Gap at charge neutrality of a Dirac cone in a hexagonal superlattice with plane group p6

In the infinite plane, H = σ·p + U + mσz with p = −i∇ and

U = 0.6 C₂
m = 0.5 − 0.8 C₁
C₁ = cos 2x + cos 2y + cos(2x − 2y)
C₂ = cos(3x − y) + cos(2x − 3y) + cos(x + 2y)

The coordinates are the phases of the reciprocal basis vectors b₁ and b₂, the second anticlockwise of the first, and energies are in units of ħ|b₁| times the cone's velocity. Reciprocal vectors G = (h, j) have integer entries, and |G|² = h² + hj + j². Number the bands in order as …, −1, 1, …, continuing from the bare cones. Bound Δ = min E₁(k) − max E₋₁(k).

Bounds, including those on ‖W‖ and |k| below, are rounded outwards (lower ones down, upper ones up). Percentages and bounds on Δ come from the printed numbers.

Subdivision and term-by-term estimates bound the two entries of W = U + mσz: −2.51 ≤ 0.5 − 0.8 C₁ + 0.6 C₂ ≤ 2.95 and −2.61 ≤ −0.5 + 0.8 C₁ + 0.6 C₂ ≤ 3.7. So ‖W‖ ≤ 3.7.

H has no lowest level, so a truncated matrix A gives no bound by itself. In the window |E| < 0.56, and for |k| ≤ 0.578, an omitted wave keeps a margin d = |G| − 0.578 − 3.7 − 0.56. If every d is positive, the omitted block of H − E has an inverse between ±1/d, even while W is being switched on. So by the Schur complement, with N states kept, bands −1 and 1 lie between levels N/2 and N/2 + 1 of A − R and the same levels of A + R, where R = Σ W|p⟩⟨p|W/d over the omitted states. A bound counts only if it falls inside the window. Where a coarse search puts the edges:

states | least d | E₋₁ at Γ, in A | certified | E₁ at Γ, in A | certified
14 | (√3 − 0.578) − 4.26 ≈ −3.11 | −0.5000 | no bound | 0.5000 | no bound
38 | (√7 − 0.578) − 4.26 ≈ −2.19 | −0.3889 | no bound | 0.3836 | no bound
86 | (√13 − 0.578) − 4.26 ≈ −1.23 | −0.3362 | no bound | 0.3648 | no bound
170 | (√25 − 0.578) − 4.26 ≈ 0.16 | −0.3200 | [−0.36, −0.24] | 0.3553 | [0.307, 0.382]
242 | (√36 − 0.578) − 4.26 ≈ 1.16 | −0.3191 | [−0.3215, −0.3164] | 0.3566 | [0.3550, 0.3581]

In A, E₋₁ is too low with 14, 38 or 86 states, and E₁ is too high with 14, 38 or 86 states. The lattice's symmetries, with the spin turned to match, leave 1/6 of the zone, a triangle with corners Γ = (0, 0), K′ = (2/3, −1/3) and K = (1/3, 1/3).

k | bare cones | E₋₁ | E₁
Γ | 0, 0 | [−0.322, −0.316] | [0.355, 0.359]
(1/2, 0) | −0.50, 0.50 | [−0.446, −0.436] | [0.466, 0.471]
K′ | −0.58, 0.58 | [−0.473, −0.462] | [0.483, 0.488]

A is affine in k. On a triangle, the top Ritz value of A + R in the centre's states up to band −1 is convex, and so greatest at a corner. Six triangles give E₋₁ ≤ −0.312:

corners | top Ritz value there
Γ, (1/12, −1/24), (1/12, 1/12) | −0.312, −0.318, −0.325
(1/12, −1/24), (1/6, −1/12), (1/12, 1/12) | −0.318, −0.328, −0.325
(1/12, 1/12), (1/6, −1/12), (1/6, 1/6) | −0.329, −0.318, −0.361
(1/6, −1/12), (1/3, −1/6), (1/6, 1/6) | −0.324, −0.360, −0.349
(1/6, 1/6), (1/3, −1/6), K | −0.366, −0.326, −0.434
(1/3, −1/6), K′, K | −0.351, −0.430, −0.397

For E₁, add to A − R a large multiple of the projector on the centre's states up to band −1. By its rank, the least eigenvalue is still at most the level that bounds E₁. That is concave, and so least at a corner. Six triangles give E₁ ≥ 0.351:

corners | least eigenvalue there
Γ, (1/12, −1/24), (1/12, 1/12) | 0.351, 0.356, 0.363
(1/12, −1/24), (1/6, −1/12), (1/12, 1/12) | 0.356, 0.366, 0.363
(1/12, 1/12), (1/6, −1/12), (1/6, 1/6) | 0.368, 0.356, 0.398
(1/6, −1/12), (1/3, −1/6), (1/6, 1/6) | 0.363, 0.398, 0.386
(1/6, 1/6), (1/3, −1/6), K | 0.404, 0.364, 0.457
(1/3, −1/6), K′, K | 0.389, 0.454, 0.425

Conversely, E₋₁ ≥ −0.3215 at Γ and E₁ ≤ 0.3581 there too, so Δ ≤ 0.6796. The slack is the distance to that, as a share of its size.

triangles | max E₋₁ ≤ | min E₁ ≥ | Δ ≥ | slack | time
6 + 6 | −0.312 | 0.351 | 0.663 | 2.4% | 1.4 s

So 0.663 ≤ Δ ≤ 0.6796. The cells that could still hold the edges are too spread out to locate them.